Bottom of the lowest band, from local energies, in a rhombohedral lattice with space group R3̄c

A particle in the infinite continuum has H = −∇² + V, where

V = −0.8 C₁ − 0.6 C₂
C₁ = cos(x − 2z) + cos(y + 2z) + cos(x − y + 2z)
C₂ = [sin(2x − y) − sin(x − 2y) − sin(x + y)] sin 3z

The coordinates are the phases bᵢ·r of the conventional cell's reciprocal basis, so ∇² = ∂x² + ∂x∂y + ∂y² + 0.1∂z², with energies in units of ħ²b₁²/2m. Reciprocal vectors G = (h, j, l) have integer entries with j + l − h divisible by 3, and |G|² = h² + hj + j² + 0.1l². Bound the least energy E₀, which is measured from V's mean.

Bounds are rounded outwards (lower ones down, upper ones up). Percentages come from the printed numbers.

Term by term V ≥ −(0.8×3 + 0.6×3) = −4.2, and subdividing the cell proves V ≥ v = −2.41. To improve on E₀ ≥ −2.41, write H = (∇ + ∇S)†·(∇ + ∇S) + ε, with S real and periodic. Here ε = V + ∇²S − |∇S|² is the local energy of exp(−S). The first term is nonnegative and annihilates exp(−S), so min ε ≤ E₀ ≤ max ε (Barta).

Build S from C₁ and C₂. Each symmetrized wave C below has −∇²C = tC, so its coefficient in ∇Cᵢ·∇Cⱼ is that in CᵢCⱼ times (tᵢ + tⱼ − t)/2.

wave | t | size at most
C₁ | 1.4 | 3
C₂ | 3.9 | 3
C₃ = cos(x + 4z) + cos(y − 4z) + cos(x − y − 4z) | 2.6 | 3
C₄ = cos(2x − y) + cos(x − 2y) + cos(x + y) | 3 | 3
C₅ = cos 6z | 3.6 | 1
C₆ = cos(2x − 4z) + cos(2y + 4z) + cos(2x − 2y + 4z) | 5.6 | 3
C₇ = [cos(2x − y) + cos(x − 2y) + cos(x + y)] cos 6z | 6.6 | 3
C₈ = cos(3x − 2y − z) − cos(3x − y + z) − cos(2x − 3y − z) + cos(2x + y + z) + cos(x − 3y + z) − cos(x + 2y − z) | 7.1 | 6
C₉ = cos 3x + cos 3y + cos(3x − 3y) | 9 | 3
C₁₀ = cos(3x − 2y + 5z) − cos(3x − y − 5z) − cos(2x − 3y + 5z) + cos(2x + y − 5z) + cos(x − 3y − 5z) − cos(x + 2y + 5z) | 9.5 | 6
C₁₁ = cos(4x − 2y) + cos(2x − 4y) + cos(2x + 2y) | 12 | 3
C₁₂ = cos(3x + 6z) + cos(3y − 6z) + cos(3x − 3y − 6z) | 12.6 | 3
C₁₃ = cos(3x − 6z) + cos(3y + 6z) + cos(3x − 3y + 6z) | 12.6 | 3
C₁₄ = [cos(4x − 2y) + cos(2x − 4y) + cos(2x + 2y)] cos 6z | 15.6 | 3

C₁² = 3/2 + C₃ + C₄ + (1/2) C₆, so |∇C₁|² = 21/10 + (1/10) C₃ − (1/10) C₄ − (7/10) C₆
C₁C₂ = (1/4) C₈ − (1/4) C₁₀, so ∇C₁·∇C₂ = −(9/40) C₈ + (21/40) C₁₀
C₂² = 3/4 − (1/2) C₄ − (3/4) C₅ + (1/2) C₇ + (1/2) C₉ − (1/4) C₁₁ − (1/4) C₁₂ − (1/4) C₁₃ + (1/4) C₁₄, so |∇C₂|² = 117/40 − (6/5) C₄ − (63/40) C₅ + (3/10) C₇ − (3/10) C₉ + (21/40) C₁₁ + (3/5) C₁₂ + (3/5) C₁₃ − (39/40) C₁₄

For S = s₁C₁ + s₂C₂, ε has mean −2.1 s₁² − 2.925 s₂², and its terms include C₁ times −0.8 − 1.4 s₁ and C₂ times −0.6 − 3.9 s₂.

The coefficients −4/7 and −2/13 would make ∇²S cancel V. Tuned for a term-by-term estimate, S = −0.3 C₁ − 0.15 C₂ gives
ε = −0.2548125 − 0.38 C₁ − 0.015 C₂ − 0.009 C₃ + 0.036 C₄ + 0.0354375 C₅ + 0.063 C₆ − 0.00675 C₇ + 0.02025 C₈ + 0.00675 C₉ − 0.04725 C₁₀ − 0.0118125 C₁₁ − 0.0135 C₁₂ − 0.0135 C₁₃ + 0.0219375 C₁₄.
The waves add up to at most 2.1722 in size, so E₀ ≥ −2.428, which is no better than v.

Tuned for the true minimum, S = −0.38 C₁ − 0.11 C₂ gives
ε = −0.3386325 − 0.268 C₁ − 0.171 C₂ − 0.01444 C₃ + 0.02896 C₄ + 0.0190575 C₅ + 0.10108 C₆ − 0.00363 C₇ + 0.01881 C₈ + 0.00363 C₉ − 0.04389 C₁₀ − 0.0063525 C₁₁ − 0.00726 C₁₂ − 0.00726 C₁₃ + 0.0117975 C₁₄.
Subdivision proves −0.923 ≤ ε ≤ 0.81 everywhere.

Since min ε is concave in S, it can be maximized numerically, and then proved by subdivision. The listed waves join S in order of their terms' sizes in the last ε above. The shortfall is measured from the upper end of −0.6461 ≤ E₀ ≤ −0.6460, which Ritz's method and a Schur complement give in 555 fully symmetric functions (the ground state is positive, so it has that symmetry).

waves in S | rounded coefficients of C₁, C₂ | E₀ ≥ | relative shortfall | time
C₁ and C₂ | −0.38, −0.10 | −0.910 | 41% | 0.7 s
+ C₆, C₁₀ | −0.45, −0.13 | −0.770 | 19% | 0.6 s
+ C₃, C₄, C₈ | −0.46, −0.12 | −0.725 | 12% | 0.7 s
+ C₅, C₇, C₉, C₁₁, C₁₂, C₁₃, C₁₄ | −0.48, −0.13 | −0.688 | 6.5% | 0.8 s

Add one wave to C₁ and C₂ and optimize again, for six of the twelve others. C₃ with a rounded coefficient of −0.010 gives E₀ ≥ −0.883 (removing 10% of the shortfall), C₄ with 0.0093 gives −0.894 (6.1%), C₆ with 0.012 gives −0.858 (20%), C₈ with 0.0064 gives −0.898 (4.5%) and C₁₀ with −0.00091 gives −0.899 (4.2%). C₁₄ removes little or nothing.

Second-order perturbation theory gives −0.8²×(3/2)/1.4 − 0.6²×(3/4)/3.9 ≈ −0.7549, which is provably too low, by about 17% of |E₀|.